Energy bounds for the spin-½ XXZ chain with bronze-mean bonds

An infinite chain has spins Sₙ of length ½ (ħ = 1). A bond of type A adds SˣₙSˣₙ₊₁ + SʸₙSʸₙ₊₁ + 0.5 SᶻₙSᶻₙ₊₁ to H, and one of type B adds −0.5 (SˣₙSˣₙ₊₁ + SʸₙSʸₙ₊₁) − 0.25 SᶻₙSᶻₙ₊₁. The letters are those of the infinite word that A → AAAB, B → A generates. Bound the ground-state energy per site, e.

Bounds are rounded outwards (lower ones down, upper ones up). Gaps come from the printed bounds.

The word begins AAABAAABAAABAAAABAAABAAA. The letter counts transform by [[3, 1], [1, 0]], with leading eigenvalue (3 + √13)/2, so A and B have frequencies (1 + √13)/6 and (5 − √13)/6. Counting longer words in the substituted ones gives theirs likewise. Share each term equally among the windows of three spins that hold it. H is the sum of the windows' operators, so e is at least the mean of their lowest levels.

bonds | frequency | operator | lowest level
AA | (−2 + √13)/3 | 0.5 (Sˣ₁Sˣ₂ + Sʸ₁Sʸ₂) + 0.25 Sᶻ₁Sᶻ₂ + 0.5 (Sˣ₂Sˣ₃ + Sʸ₂Sʸ₃) + 0.25 Sᶻ₂Sᶻ₃ | −(1 + √33)/16 ≈ −0.4215
AB | (5 − √13)/6 | 0.5 (Sˣ₁Sˣ₂ + Sʸ₁Sʸ₂) + 0.25 Sᶻ₁Sᶻ₂ − 0.25 (Sˣ₂Sˣ₃ + Sʸ₂Sʸ₃) − 0.125 Sᶻ₂Sᶻ₃ | −0.3312
BA | (5 − √13)/6 | −0.25 (Sˣ₁Sˣ₂ + Sʸ₁Sʸ₂) − 0.125 Sᶻ₁Sᶻ₂ + 0.5 (Sˣ₂Sˣ₃ + Sʸ₂Sʸ₃) + 0.25 Sᶻ₂Sᶻ₃ | −0.3312

So e ≥ −0.3796.

On four spins equal shares give −0.3889. Shares may depend on the word, if they still add up along the chain. These optimized and rounded ones do better:

bonds | frequency | operator | lowest level
AAA | (−3 + √13)/2 | 0.2 (Sˣ₁Sˣ₂ + Sʸ₁Sʸ₂) + 0.3 Sᶻ₁Sᶻ₂ + 0.6 (Sˣ₂Sˣ₃ + Sʸ₂Sʸ₃) − 0.1 Sᶻ₂Sᶻ₃ + 0.2 (Sˣ₃Sˣ₄ + Sʸ₃Sʸ₄) + 0.3 Sᶻ₃Sᶻ₄ | −0.4303
AAB | (5 − √13)/6 | 0.2 (Sˣ₁Sˣ₂ + Sʸ₁Sʸ₂) + 0.3 Sᶻ₁Sᶻ₂ + 0.7 (Sˣ₂Sˣ₃ + Sʸ₂Sʸ₃) + 0.1 Sᶻ₂Sᶻ₃ − 0.2 (Sˣ₃Sˣ₄ + Sʸ₃Sʸ₄) − 0.15 Sᶻ₃Sᶻ₄ | −0.4328
ABA | (5 − √13)/6 | 0.1 (Sˣ₁Sˣ₂ + Sʸ₁Sʸ₂) + 0.1 Sᶻ₁Sᶻ₂ − 0.1 (Sˣ₂Sˣ₃ + Sʸ₂Sʸ₃) + 0.1 (Sˣ₃Sˣ₄ + Sʸ₃Sʸ₄) + 0.1 Sᶻ₃Sᶻ₄ | −0.1562
BAA | (5 − √13)/6 | −0.2 (Sˣ₁Sˣ₂ + Sʸ₁Sʸ₂) − 0.1 Sᶻ₁Sᶻ₂ + 0.7 (Sˣ₂Sˣ₃ + Sʸ₂Sʸ₃) + 0.1 Sᶻ₂Sᶻ₃ + 0.2 (Sˣ₃Sˣ₄ + Sʸ₃Sʸ₄) + 0.3 Sᶻ₃Sᶻ₄ | −(9 + 6√2)/40 ≈ −0.4371

So e ≥ −0.3688.

On five spins equal shares give −0.3653. These optimized and rounded ones do better:

bonds | frequency | operator | lowest level
AAAA | (−7 + 2√13)/3 | 0.16 (Sˣ₁Sˣ₂ + Sʸ₁Sʸ₂) + 0.16 Sᶻ₁Sᶻ₂ + 0.34 (Sˣ₂Sˣ₃ + Sʸ₂Sʸ₃) + 0.08 Sᶻ₂Sᶻ₃ + 0.34 (Sˣ₃Sˣ₄ + Sʸ₃Sʸ₄) + 0.1 Sᶻ₃Sᶻ₄ + 0.16 (Sˣ₄Sˣ₅ + Sʸ₄Sʸ₅) + 0.16 Sᶻ₄Sᶻ₅ | −0.39631
AAAB | (5 − √13)/6 | 0.16 (Sˣ₁Sˣ₂ + Sʸ₁Sʸ₂) + 0.16 Sᶻ₁Sᶻ₂ + 0.5 (Sˣ₂Sˣ₃ + Sʸ₂Sʸ₃) + 0.24 Sᶻ₂Sᶻ₃ + 0.84 (Sˣ₃Sˣ₄ + Sʸ₃Sʸ₄) + 0.34 Sᶻ₃Sᶻ₄ − 0.24 (Sˣ₄Sˣ₅ + Sʸ₄Sʸ₅) − 0.13 Sᶻ₄Sᶻ₅ | −0.69544
AABA | (5 − √13)/6 | −0.02 (Sˣ₃Sˣ₄ + Sʸ₃Sʸ₄) | −0.01
ABAA | (5 − √13)/6 | 0 | 0
BAAA | (5 − √13)/6 | −0.24 (Sˣ₁Sˣ₂ + Sʸ₁Sʸ₂) − 0.12 Sᶻ₁Sᶻ₂ + 0.84 (Sˣ₂Sˣ₃ + Sʸ₂Sʸ₃) + 0.34 Sᶻ₂Sᶻ₃ + 0.5 (Sˣ₃Sˣ₄ + Sʸ₃Sʸ₄) + 0.26 Sᶻ₃Sᶻ₄ + 0.16 (Sˣ₄Sˣ₅ + Sʸ₄Sʸ₅) + 0.16 Sᶻ₄Sᶻ₅ | −0.69694

So e ≥ −0.3539.

From above, cut the chain into blocks in symmetrized ground states, so that cut bonds average to zero. For example, open blocks have ground energies −0.625 for A, −0.188 for B, −1.356 for AAA, −0.991 for AAB and −1.271 for ABA. Optimized cuts give e ≤ −0.290 for blocks of up to 2 spins, −0.323 for 4, −0.334 for 6, −0.3358 for 8, −0.3373 for 10, −0.3374 for 12 and −0.3384 for 14. With up to six, the main blocks are AAA (65% of the spins) and AAAA (35%). After 6 substitutions A and B become blocks of 1549 and 469 spins that tile the chain with the frequencies of A and B. On them, matrix-product states of bond dimension 16 have energies of at most −527.51 and −159.76, so the mean energy over the mean length gives e ≤ −0.3405.

In the optimized lower bounds below, each window may pass to the next any operator on their common spins, which can beat the shares printed above. A gap is the distance to −0.3405, as a fraction of |e| ≈ 0.3405.

spins | words | equal shares | gap | optimized | gap | time
3 | 3 | −0.3796 | 11% | −0.3796 | 11% | 0.08 s
4 | 4 | −0.3889 | 14% | −0.368 | 8.1% | 0.2 s
5 | 5 | −0.3653 | 7.3% | −0.352 | 3.4% | 0.3 s
6 | 6 | −0.368 | 8.1% | −0.3482 | 2.3% | 0.8 s
7 | 7 | −0.359 | 5.4% | −0.3453 | 1.4% | 8 s

Hence −0.3453 ≤ e ≤ −0.3405. The lower bound comes from the optimized windows of seven spins in this table, by a separate certificate that is not printed.